The mixture A₄B in a one-dimensional trap, with Gaussian forces

Four bosons A of mass 2 and one particle B of mass 1 move in ℝ, each with p²/2m + ½mx² (ħ = ω = 1). A pair at distance r has V = −2 exp(−r²) for AA and V = 8 exp(−r²) for AB. E is the ground-state energy.

Bounds, including those on the pairs' levels, are rounded outwards (lower ones down, upper ones up). The gap and its percentage come from the printed numbers.

The total mass is 8 + 1 = 9. Post's identity makes H − 1/2 a sum of pair terms ½wp² + ½kr² + V, with k = mm′/9 and w = (m + m′)²/(9mm′). Bazley's projection certifies their levels.
pair | number | k | w | √(wk) | first order | level ≥
AA | 6 | 4/9 | 4/9 | 0.4444 | 0.2222 − 1.4142 | −1.3701
AB | 4 | 2/9 | 1/2 | 0.3333 | 0.1667 + 5.0596 | 1.0419
So E ≥ 0.5 − 6 × 1.3701 + 4 × 1.0419 = −3.5530.

The internal kinetic energy of A₄ can be reshared, since any normalized mix of pᵢ − P/N, pⱼ − P′/N′ and two species' relative momentum is conjugate to r, with P and P′ their total momenta. A share s from N bosons of total mass M gives like pairs w = 4s/M, and n unlike pairs √w = Σ√(s(N − 1)²/Mn) + √((M + M′)²/9MM′n). A gives 0.88 (was 8/9) to AA and 0.12 (was 1/9) to AB (0.19 s to optimize).
pair | w, rounded down | √(wk) | first order | level ≥
AA | 0.88 × 1/2 ≥ 0.44000 | 0.4422 | 0.2211 − 1.4160 | −1.3729
AB | [√(0.12 × 9/32) + √(9/32)]² ≥ 0.50985 | 0.3366 | 0.1683 + 5.0448 | 1.0461
Now E ≥ 0.5 − 6 × 1.3729 + 4 × 1.0461 = −3.5530.

From above take exp(−½Σar²), with a = 1.18 for AA and 0.0154 for AB. A pair has ⟨r²⟩ = (1/2)R and ⟨exp(−r²)⟩ = (1 + R)^(−1/2), where R is its resistance in a network of conductances a. Modes within A have stiffness 4 × 1.18 + 1 × 0.0154 = 4.7354. Energies are rounded up.
pair | R | (1/4)a(1/m + 1/m′) | (1/4)kR | ⟨V⟩ | all such pairs
AA | 2/4.7354 ≈ 0.4224 | 0.2950 | 0.0470 | −1.6769 | −8.0094
AB | (3/4)/4.7354 + 1/0.06160 ≈ 16.392 | 0.0058 | 0.9107 | 1.9183 | 11.3392
With the centre of mass, E ≤ 3.8298.

So −3.5530 ≤ E ≤ 3.8298. The gap 7.3828 is 42% of the trial state's Σ|⟨V⟩| = 17.7, and resharing gained nothing. Gaussians of the unrounded widths overshoot the reshared levels by totals of 0.0207 for AA and 7.1627 for AB, leaving 0.1994 for the trial state's extra kinetic energy and rounding. Whether E is above the free 2.5 stays open. Without the trap this state has internal energy −0.595 or less, so some of the atoms bind by themselves.

Changing only AB gives:
V for AB | A's share to AB | Post | reshared | upper
−8 exp(−r²) | 0.47 | −34.396 | −33.901 | −33.877
4 exp(−r²) | 0.1 | −4.024 | −4.023 | −0.428
16 exp(−r²) | 0.13 | −3.104 | −3.101 | 10.600